A renormalized lower bound for a spin-½ chain with XIX, YY and Z terms

Each site n ∈ ℤ has a spin ½, with Pauli matrices Xₙ, Yₙ, Zₙ, and

H = Σₙ [−XₙXₙ₊₂ + 0.75 YₙYₙ₊₁ + 2 Zₙ].

Bound the ground-state energy per site, e, by consistent marginals that a matrix-product tensor compresses.

Bounds are rounded outwards (lower ones down, upper ones up). Gaps come from the printed numbers.

Take the matrix-product state with A(↑) = [[0, 3], [3, 0]] and A(↓) = [[8, 0], [0, 4]]. On the entries 11, 12, 22 of a symmetric M, its transfer map M → ΣAMAᵀ is [[64, 0, 9], [0, 41, 0], [9, 0, 16]], with leading eigenvalue 40 + 3√73 ≈ 65.63. Contracting with the fixed point [[0.847, 0], [0, 0.153]] (shown rounded) on both sides gives ⟨XₙXₙ₊₂⟩ = 0.1924, ⟨YₙYₙ₊₁⟩ = −0.2141 and ⟨Zₙ⟩ = −0.9037, so e ≤ −2.1603. Bond dimension χ = 32 gives e ≤ −2.17882. The best product state found has −2.00000, which puts the correlation energy at about 0.17882. Gaps to −2.17882, in brackets below, are fractions of that.

Minimizing the energy over density matrices of a window whose left and right marginals agree gives e ≥ −2.358 on 3 sites (100%), −2.275 on 4 (54%), −2.210 on 5 (17%), −2.204 on 6 (14%), −2.1871 on 7 (4.6%) and −2.1866 on 8 (4.4%), the last in 23 s.

Beyond six sites, keep only ω = (1⊗W⊗1)ρ(1⊗W⊗1)ᵀ, of side 4χ², where W sends the inner spins to the product of their matrices: ↑↑ → [[9, 0], [0, 9]], ↑↓ → [[0, 12], [24, 0]], ↓↑ → [[0, 24], [12, 0]], ↓↓ → [[64, 0], [0, 16]], and so on. If R and L multiply in one more spin's matrix on the right and on the left, the next length's ω′ ⪰ 0 has tr_right ω′ = (1⊗R)ω(1⊗R)ᵀ and tr_left ω′ = (L⊗1)ω(L⊗1)ᵀ. The state is also averaged over the rotation by π about z, which the six-site ρ must respect. The true state meets all these conditions whatever the tensor, so each entry below is a lower bound on e. A column ends when it stalls, closes the gap or grows costly.

sites | side of ρ | the tensor above | a χ = 3 tensor with energy −2.1758 | a χ = 4 tensor with energy −2.17862
8 | 256 | −2.192 (7.4%), 0.2 s | −2.1866 (4.4%), 0.5 s | −2.1866 (4.4%), 3 s
12 | 4096 | −2.1885 (5.4%), 0.3 s | −2.1800 (0.66%), 2 s | −2.1799 (0.60%), 13 s
16 | 65536 | −2.1883 (5.3%), 0.5 s | −2.17917 (0.20%), 2 s | −2.17910 (0.16%), 29 s
24 | 2²⁴ | not run | −2.17906 (0.13%), 5 s | −2.17899 (0.095%), 45 s
32 | 2³² | not run | −2.17906 (0.13%), 9 s | not run

Compression leaves a gap of 0.00017 at best in this table, 46 times smaller than the 0.00778 of eight full sites. A random χ = 2 tensor gives −2.202 (13%) on 12 sites. Altogether −2.17899 ≤ e ≤ −2.17882. The lower bound comes from the table's entry for 24 sites and χ = 4, and the upper from the state with χ = 32, by separate certificates that are not printed.

uncertified mean | optimum on 24 sites, χ = 4 | a trial state of large χ
XₙXₙ₊₂ | 0.2392 | 0.2384
YₙYₙ₊₁ | −0.1413 | −0.1411
Zₙ | −0.9169 | −0.9173